A local energy with a node for a well between two plateaus

(a) A particle on the line has H = −d²/dx² + V with V = 20 tanh⁴x − (1/2) tanh³x (ħ²/2m = 1). E₀ < E₁ < … are its levels. Bound the excited level E₁.
(b) As in (a), with V = 20 tanh⁴x − 2 tanh³x.

Bounds are rounded outwards (lower ones down, upper ones up). Gaps and percentages come from the rounded numbers as printed.

(a) Put t = tanh x ∈ (−1, 1), so that t′ = 1 − t² and V = 20t⁴ − t³/2, which tends to 41/2 on the left and 39/2 on the right.

Let ξ = P exp(−∫W dx) have one node. States that vanish at ξ's node form a subspace of codimension one, on which Barta's argument works on each side, so E₁ ≥ inf U with U = Hξ/ξ = V + W′ − W² + (2WP′ − P″)/P. W is chosen to cancel the pole, and primes mean d/dx.

Take P = t and W = 5t/2. Then
  2WP′ − P″ = 7t − 7t³ = (7 − 7t²)t
  V + W′ − W² = 20t⁴ − t³/2 − 35t²/4 + 5/2
  U = 20t⁴ − t³/2 − 63t²/4 + 19/2
  U − 25/4 = 20t⁴ − t³/2 − 63t²/4 + 13/4 = 20(t² − t/80 − 2/5)² + (1/5)(t − 1/2)² + 3t²/64 ≥ 0
so E₁ ≥ 25/4 = 6.25.

Upper bound. The eigenvalues of H on any two-dimensional subspace, its Ritz values, lie above E₀ and E₁ in turn. Take φ = sech³x and the orthogonal χ = tφ. Matrix elements are taken as (g, Hh) = ∫(g′h′ + Vgh). Averaging over the normalized φ², (n + 6)⟨tⁿ⁺¹⟩ = n⟨tⁿ⁻¹⟩, so ⟨t⟩ = 0, ⟨t²⟩ = 1/7, ⟨t³⟩ = 0, ⟨t⁴⟩ = 1/21, ⟨t⁵⟩ = 0 and ⟨t⁶⟩ = 5/231. Then
  (φ, Hφ) = ⟨20t⁴ − t³/2 + 9t²⟩ = 20/21 + 9/7 = 47/21
  (φ, Hχ) = ⟨20t⁵ − t⁴/2 + 12t³ − 3t⟩ = −1/42
  (χ, Hχ) = ⟨20t⁶ − t⁵/2 + 16t⁴ − 8t² + 1⟩ = 100/231 + 16/21 − 8/7 + 1 = 81/77
  ‖χ‖² = ⟨t²⟩ = 1/7
The Ritz values solve (E − 47/21)(E − 81/11) = 1/252, so E₀ ≤ 1109/231 − √((592/231)² + 1/252) < 2.24 and E₁ ≤ 1109/231 + √((592/231)² + 1/252) < 7.37.

So 6.25 ≤ E₁ ≤ 7.37, a gap of 22% of the spacing E₁ − E₀ (5.06). Numerically (uncertified) E₁ ≈ 7.273. On the same scale the lower bound misses it by 20%, and the upper by 1.9%.

(b) Put t = tanh x ∈ (−1, 1), so that t′ = 1 − t² and V = 20t⁴ − 2t³, which tends to 22 on the left and 18 on the right.

Take P = t − 1/20 and W = 2t − 3/20. Then
  2WP′ − P″ = −6t³ + 3t²/10 + 6t − 3/10 = (6 − 6t²)(t − 1/20)
  V + W′ − W² = 20t⁴ − 2t³ − 6t² + 3t/5 + 791/400
  U = 20t⁴ − 2t³ − 12t² + 3t/5 + 3191/400
  U − 49/8 = 20t⁴ − 2t³ − 12t² + 3t/5 + 741/400 = 20(t² − t/20 − 3/10)² + (1/20)(t + 1)(1 − t) + 1/400 ≥ 0
so E₁ ≥ 49/8 > 6.12.

Upper bound. Take φ = e^(x/4) (sech x)^(5/2) and the orthogonal χ = (t − 1/10)φ. Averaging over the normalized φ², (n + 5)⟨tⁿ⁺¹⟩ = n⟨tⁿ⁻¹⟩ + (1/2)⟨tⁿ⟩, so ⟨t⟩ = 1/10, ⟨t²⟩ = 7/40, ⟨t³⟩ = 23/560, ⟨t⁴⟩ = 611/8960, ⟨t⁵⟩ = 79/3584 and ⟨t⁶⟩ = 2523/71680. Then
  (φ, Hφ) = ⟨20t⁴ − 2t³ + 25t²/4 − 5t/4 + 1/16⟩ = 611/448 − 23/280 + 35/32 − 1/8 + 1/16 = 5181/2240
  (φ, Hχ) = ⟨20t⁵ − 4t⁴ + 179t³/20 − 17t²/8 − 37t/16 + 39/160⟩ = 395/896 − 611/2240 + 4117/11200 − 119/320 − 37/160 + 39/160 = 3949/22400
  (χ, Hχ) = ⟨20t⁶ − 6t⁵ + 257t⁴/20 − 88t³/25 − 263t²/40 + 39t/40 + 1521/1600⟩ = 2523/3584 − 237/1792 + 157027/179200 − 253/1750 − 1841/1600 + 39/400 + 1521/1600 = 1076009/896000
  ‖χ‖² = ⟨t² − t/5 + 1/100⟩ = 7/40 − 1/50 + 1/100 = 33/200
The Ritz values solve (E − 5181/2240)(E − 97819/13440) = 1417691/7526400, so E₀ ≤ 3683/768 − √((66733/26880)² + 1417691/7526400) < 2.28 and E₁ ≤ 3683/768 + √((66733/26880)² + 1417691/7526400) < 7.32.

So 6.12 ≤ E₁ ≤ 7.32, a gap of 24% of the spacing E₁ − E₀ (5.03). Numerically (uncertified) E₁ ≈ 7.232. On the same scale the lower bound misses it by 22%, and the upper by 1.7%.